Ground-state phase diagram of the Ising model on the square lattice

The infinite square lattice consists of the integer points (x, y), with metric R² = x² + y². Each site has a spin σ = ±1, and H = Σ J σᵢσⱼ, counting each pair once, with couplings labelled by symmetry class.

class | R² | example | pairs per site
1 | 1 | (0,0) to (1,0) | 2
2 | 2 | (0,0) to (1,1) | 2
4 | 5 | (0,0) to (2,1) | 4

Bound the ground-state energy per site, E₀, for all real J₁, J₂ and J₄.

With spatial averages C = ⟨σᵢσⱼ⟩, the energy per site is E = 2J₁C₁ + 2J₂C₂ + 4J₄C₄. An inequality that holds in every state of a small cluster can be averaged over all the cluster's symmetry images. That makes it a linear constraint on these moments in any configuration, periodic or not. Below, a, b, c, … are the values on a cluster's sites, in order, and brackets give the classes of their pairs.

On the right triangle a (0,0), b (1,0), c (0,1) [ab, ac in class 1; bc in 2], ⟨(b+c−a)²⟩ = 3 − 4C₁ + 2C₂ ≥ 1, as the sum is odd, so L₁ = 1 − 2C₁ + C₂ ≥ 0.
On the triangle a (0,0), b (1,0), c (2,1) [ab in 1; bc in 2; ac in 4], (a−b+c)² ≥ 1 gives L₂ = 1 − C₁ − C₂ + C₄ ≥ 0.
On (0,0), (2,1), (1,2) [bc in 2; ab, ac in 4], (b+c−a)² ≥ 1 gives L₃ = 1 + C₂ − 2C₄ ≥ 0.
On the sites of L₃, (a+b+c)² ≥ 1 gives L₄ = 1 + C₂ + 2C₄ ≥ 0.
On the sites of L₂, (a+b−c)² ≥ 1 gives L₅ = 1 + C₁ − C₂ − C₄ ≥ 0.
On the sites of L₁, (a+b+c)² ≥ 1 gives L₆ = 1 + 2C₁ + C₂ ≥ 0.

These enclose a polytope with 5 vertices. As E is linear, its least value at a vertex bounds E₀ from below.

vertex | k with Lₖ = 0 | C₁ | C₂ | C₄ | E
I | 1, 2, 3, 5 | 1 | 1 | 1 | 2J₁ + 2J₂ + 4J₄
II | 1, 3, 4, 6 | 0 | −1 | 0 | −2J₂
III | 2, 4, 5, 6 | −1 | 1 | −1 | 2J₂ − 2J₁ − 4J₄
IV | 1, 2, 4 | 1/2 | 0 | −1/2 | J₁ − 2J₄
V | 3, 5, 6 | −1/2 | 0 | 1/2 | 2J₄ − J₁

Periodic structures realize these:
I: σ = +1 everywhere.
II: σ = −1 only where y ≡ 0 mod 2 (2-site cell).
III: σ = −1 only where x + y ≡ 0 mod 2 (2-site √2×√2 cell).
IV: σ = −1 only where y ≡ 0, 1 mod 4 (4-site cell).
V: σ = −1 only where 2x + y ≡ 0, 1 mod 4 (4-site cell).

As all 5 are realized, the bound is always exact. A realized vertex is a ground state wherever no adjacent vertex (in brackets) is lower:
I: J₁ + 2J₂ + 2J₄ ≤ 0 (II), J₁ + 2J₄ ≤ 0 (III), J₁ + 2J₂ + 6J₄ ≤ 0 (IV), 3J₁ + 2J₂ + 2J₄ ≤ 0 (V).
II: J₁ + 2J₂ + 2J₄ ≥ 0 (I), 2J₂ ≥ J₁ + 2J₄ (III), J₁ + 2J₂ ≥ 2J₄ (IV), 2J₂ + 2J₄ ≥ J₁ (V).
III: J₁ + 2J₄ ≥ 0 (I), J₁ + 2J₄ ≥ 2J₂ (II), 3J₁ + 2J₄ ≥ 2J₂ (IV), J₁ + 6J₄ ≥ 2J₂ (V).
IV: J₁ + 2J₂ + 6J₄ ≥ 0 (I), 2J₄ ≥ J₁ + 2J₂ (II), 2J₂ ≥ 3J₁ + 2J₄ (III).
V: 3J₁ + 2J₂ + 2J₄ ≥ 0 (I), J₁ ≥ 2J₂ + 2J₄ (II), 2J₂ ≥ J₁ + 6J₄ (III).

The last table starts from the box in which each moment has its own range, and admits the Lₖ by cluster size. It counts the region's vertices and those that a structure realizes. The searches whose results were kept took 0.5 s.

inequalities | vertices | realized | relative volume
none | 8 | 2 | 6.00
up to 3 sites | 5 | 5 | 1.00